The N3–C4 π bond order in diformamide from density matrices under an energy cap

Diformamide, C₂H₃NO₂, is the planar all-trans zigzag O–CH–NH–CH–O, numbered 1 to 5 in that order. Its chain bonds lie in the yz plane at ±30° to +y, with the even atoms towards +z, and all its angles are 120°. Its bonds, and their symmetric copies, are O1–C2 = 1.21, C2–N3 = 1.39, C–H = 1.09 and N–H = 1.01 Å. Ĥ is the Coulomb Hamiltonian of 6 π electrons (32 more are frozen) in 5 orbitals: π₁² π₂² π₃² of Hartree–Fock (RHF) in cc-pVDZ, and the 2 virtual π combinations closest to the STO-3G space. Its rounded integrals define a finite-basis problem, not the continuum one. Energies are in mEh, with totals counted from E(RHF) = −281.688 Eh. The Fock levels are π₁ −627 (37% on N3), π₂ −545 (32% each on O1 and O5), π₃ −429 (47% on N3), π₄ 202 (32% each on C2 and C4) and π₅ 291 (30% each on C2 and C4). Percentages are uncertified weights of orbitals on atoms and, below, of vectors in excitations i → a of the RHF determinant (only the largest are listed).

ψ is the lowest of 28 ¹A₁ states (in C₂v), and A is the N3–C4 π bond order, ½(u†v + v†u) summed over spin, for their atomic p_x orbitals u and v, averaged over its C₂v images. Operators are projected on these states. Atomic orbitals are the valence STO-3G functions, projected on the active orbitals and Löwdin-orthogonalized. Enclose ⟨A⟩ in ψ by semidefinite programs over the 106 elements of the one- and two-electron density matrices, given the electron number N, the spin S and an upper bound U on the energy. Bounds are rounded outwards. Widths are taken from the printed bounds; other table entries, intermediate steps and diagnostics use unrounded values.

The one-electron matrix of A has the rounded eigenvalues −0.354, 0 (×3), 0.354. Filling the unrounded ones from either end with 3 pairs gives A₋ = −0.71 ≤ A ≤ A₊ = 0.71. Shell by shell, RHF gives 2×0.2697 (π₁) − 2×0.0528 (π₃) ≈ 0.434. Every state has ⟨O†O⟩ ≥ 0 for O ~ aa (D), a†a† (Q) and a†a (G), and ⟨O†O + OO†⟩ ≥ 0 for aaa (T1) and a†aa (T2). For O ~ a†a that keep its spin and spatial symmetry, the eigenstate ψ also obeys 4 Brillouin equations ⟨[Ĥ, O]⟩ = 0 (B) and, being the lowest, stability, ⟨[O†, [Ĥ, O]]⟩ ≥ 0 (St). So ⟨A⟩ lies between the extremes of A over all density matrices that pass these tests and have ⟨Ĥ⟩ ≤ U; no gap is needed. With U = −50.56, from full CI, verified dual solutions give these intervals, whose widths are in units of 0.0156, the distance from RHF's 0.4337 to the uncertified true 0.4181:
conditions | largest block | seconds | energy ≥ | ⟨A⟩ | width
D and occupations ≤ 2 | 9 | 0.063 | −1473 | [−0.71, 0.71] | 91
DQ | 9 | 0.084 | −64 | [0.32, 0.52] | 13
DQG | 13 | 0.14 | −52.1 | [0.388, 0.453] | 4.2
DQG + B | 13 | 0.14 | −52.1 | [0.411, 0.431] | 1.3
DQG + T1 + T2 | 63 | 1.1 | −50.573 | [0.4152, 0.4210] | 0.37
DQG + T1 + T2 + B | 63 | 1.1 | −50.573 | [0.4172, 0.4190] | 0.12

B removes 69% of the DQG width. It cannot raise the energy bound, since the relaxed set is closed under orbital rotations. T1 and T2 take the distance from that bound to U from 1.54 to 0.013, for which a square-root law predicts a width of 0.065×√(0.013/1.54) ≈ 0.0060; it is 0.0058. Keeping occupations between 0 and 2, DQG + B gives [0.410, 0.435] without D, [0.381, 0.459] without Q and [0.387, 0.465] without G.

On states of this N and S, with the squares O†O sorted by O's spin, the DQG certificates read, with rounded multipliers, A − 0.388 ⪰ 0.0109(U − Ĥ) + squares, whose mean in ψ includes 40% from singlet G, 31% from singlet Q and 15% from triplet G; and 0.453 − A ⪰ 0.00986(U − Ĥ) + squares, whose mean in ψ includes 31% from singlet Q, 30% from singlet G and 19% from triplet G. DQG's extreme one-electron density matrices (uncertified) differ most in:
element | of A | at the minimum | in ψ | at the maximum
π₃–π₅ | 0.203 | −0.089 | −0.030 | 0.048
π₁–π₅ | 0.08 | 0.012 | 0.033 | 0.054
π₂–π₄ | 0 | 0.050 | 0.053 | 0.067
π₅ | −0.217 | 0.054 | 0.047 | 0.045
The minimum has |⟨[Ĥ, O]⟩| = 73 for the rotation of π₃ into π₅, and a violated doublet T2 condition, led by a†(π₄) a(π₅) a(π₃). The maximum has |⟨[Ĥ, O]⟩| = 76 for the rotation of π₃ into π₅, and a violated doublet T2 condition, led by a†(π₄) a(π₅) a(π₃).

Looser caps give these intervals, beside the extremes over genuine states under the same cap:
cap U | all ¹A₁ states (uncertified) | DQG | DQG + B | DQG + B + St
none | – | [−0.71, 0.71] | [−0.61, 0.65] | [−0.07, 0.64]
0 (RHF) | [0.21, 0.58] | [0.20, 0.59] | [0.33, 0.48] | [0.33, 0.48]
−49.2 (CISD) | [0.387, 0.448] | [0.376, 0.464] | [0.406, 0.435] | [0.406, 0.435]
−50.56 (full CI) | [0.4153, 0.4209] | [0.388, 0.453] | [0.411, 0.431] | [0.411, 0.431]

Under the RHF and CISD caps, DQG + B gives a narrower interval than perfect knowledge of which density matrices belong to states would. With no cap, B and St leave 50% of DQG's interval, and B alone 89%. The RHF value, 0.433702, is first excluded by DQG + B, and DQG + T1 + T2 + B proves that correlation in this space lowers ⟨A⟩ by 0.0147 to 0.0166.